The saturation field of the spin-(½, 2) Heisenberg ladder with staggered dimerization

Each cell n ∈ ℤ has spins aₙ and bₙ of lengths ½ and 2 (ħ = 1), and

H = H₀ − h Sᶻ_total, with H₀ = Σₙ [bₙ·aₙ₊₁ − 0.75 aₙ·bₙ₊₁ + 2 aₙ·bₙ].

Bracket h_sat, the least h at which the polarized state is a ground state.

Bounds are rounded outwards (lower ones down, upper ones up), but values after ≈ are rounded to the nearest.

The polarized state has ⟨H₀⟩ = 1 − 0.75 × 1 + 2 × 1 = 2.25 per cell. A magnon (one spin lowered by a step) of momentum k costs an eigenvalue of h + T, where the Hermitian matrix T has

T_aa = −4.5, T_bb = −1.125, T_ab = 2 + e^(−ik) − 0.75 e^(ik).

With u = cos k, det(h + T) = h² − 5.625h + 3u² − u − 2. This is h(h − 5.625) at k = 0 and h² − 5.625h + 2 at k = π. Over all k, the largest root in h occurs at cos k = 1/6. Below it a magnon lowers the energy, so h_sat ≥ h₁ = (135 + 5√921)/48 ≈ 5.973748.

For each spin let ν = s − Sᶻ and β = S⁺/√(2s). Then, summing the quadratic form over sites, H = const + β†(h + T)β + V, with

V = Σₙ [ν(bₙ)ν(aₙ₊₁) − 0.75 ν(aₙ)ν(bₙ₊₁) + 2 ν(aₙ)ν(bₙ) + (h − 1.125) ν(bₙ)(ν(bₙ) − 1)/4].

Magnons attract through ν(aₙ)ν(bₙ₊₁), so h₁ might not suffice.

From above, H is the sum of the translates of

K = b₁·a₂ − (3/4) a₁·b₂ + a₁·b₁ + a₂·b₂ − h[(1/2) (aᶻ₁ + aᶻ₂ + bᶻ₁ + bᶻ₂)],

whose polarized state lies below all its states with 1, 2, 3 and 4 magnons beyond h ≈ 9.032, 5.963, 3.975 and 2.981 respectively (no larger number needs more than the highest of these), so h_sat ≤ 9.032. Adding to K the best terms that cancel between translates gives 5.97375.

So 5.97374 ≤ h_sat ≤ 5.97375, which is within 0.00001 of h₁. The upper bound comes from K with the best terms added, by a separate certificate that is not printed.

With coupling g on aₙ·bₙ, the cluster a₁…b₃ confirms each h₁ as h_sat to 0.00001:

g | h₁ | reached at
0.5 | (45 + √8373)/48 ≈ 2.8438 | cos k = 1/24
1 | (75 + √11433)/48 ≈ 3.7901 | cos k = 1/12
3 | (65 + √4657)/16 ≈ 8.3276 | cos k = 1/4
4 | 10.7490 | cos k = 1/3
6 | 15.6729 | cos k = 1/2